Barta's bound for the XY model on a triangular prism with all its sides capped

For 9 spins 1/2, H = Σ (−SᵢˣSⱼˣ − SᵢʸSⱼʸ) over 21 bonds: 1–2, 1–3, 1–4, 1–7, 1–9, 2–3, 2–5, 2–7, 2–8, 3–6, 3–8, 3–9, 4–5, 4–6, 4–7, 4–9, 5–6, 5–7, 5–8, 6–8, 6–9. Bound the lowest energy E with total Sᶻ = 1/2, and the step from E to the lowest energy with Sᶻ = 3/2.

Bounds are rounded outwards (lower ones down, upper ones up) unless marked “about”, and the stars' minima are rounded down. Errors and the step's range come from the printed bounds.

Every exchange element is −1/2, though the graph has odd loops, so E ≥ min Hψ/ψ for any ψ > 0 on the 126 configurations with 4 spins down. If a counts antiparallel bonds, ψ = 1 has Hψ/ψ = −0.5a. As a is at most 14 and averages 21×2×4×5/(9×8) = 35/3, −7 ≤ E ≤ −5.833.

Take ψ = tᵃ with t = 1.11. Exchanging an antiparallel bond's spins adds −½t^(the change in a) to the diagonal energy. The worst configuration at each a:
a | configurations | down spins of the worst | Hψ/ψ
14 | 12 | {1,3,4,5} | −½(2 + 6t⁻¹ + 4t⁻² + 2t⁻³) ≥ −6.058
13 | 36 | {1,3,6,7} | −½(2t + 4 + 5t⁻¹ + t⁻² + t⁻³) ≥ −6.134
12 | 33 | {1,2,4,5} | −½(4t² + 4t + 4t⁻³) ≥ −6.147
11 | 12 | {1,3,4,7} | −½(t³ + 3t² + 3t + 1 + t⁻¹ + t⁻² + t⁻³) ≥ −5.919
10 | 12 | {1,2,7,8} | −½(3t³ + 3t² + t + 1 + 2t⁻¹) ≥ −5.856
9 | 18 | {1,2,3,7} | −½(3t⁴ + 4t³ + 2t) ≥ −6.123
8 | 3 | {2,5,7,8} | −½(4t⁴ + 4t³) ≥ −5.772
So E ≥ −6.147. Raising t worsens the row a = 12, and lowering it a = 13. Numerically, those values of a hold 27% and 36% of the true state's weight.

For comparison, a star of d bonds with Sᶻ = m has its lowest level at −Δ/4 − ½√((d+1)²/4 + (Δ² − 1)m²) if |m| ≤ (d − 1)/2, where Δ = 0 is the zz coupling. Its polarized states, at Δd/4, lie higher. H is half the sum of the stars of 4 and 5 bonds around every site, with the minima −½√(2.5² − 1×0.5²) and −6/4, so E ≥ ½(−3×1.225 − 6×1.5) = −6.3375.

The eigenvector certifies −5.98015 ≤ E ≤ −5.98014. Barta's and Rayleigh's bounds, each optimized, with parameters counted after symmetry and errors relative to that upper end:
  tᵃ (1 parameter): −6.141 (2.7%) and −5.9771 (0.051%)
  a factor per bond and site (4 parameters): −6.054 (1.2%) and −5.97943 (0.012%)
  + pairs at distance 2 (5 parameters): −6.030 (0.83%) and −5.97997 (0.0028%)
Rayleigh's best t is about 1.119, and at its unrounded value Barta's bound is about −6.3.

With 3 spins down, such functions give [−5.402, −5.37391]. So by them alone the step lies between −5.402 + 5.97997 = 0.57797 and −5.37391 + 6.03 = 0.65609. That sector's eigenvector certifies [−5.37404, −5.37403], and the two eigenvectors narrow the difference to [0.6061, 0.60612].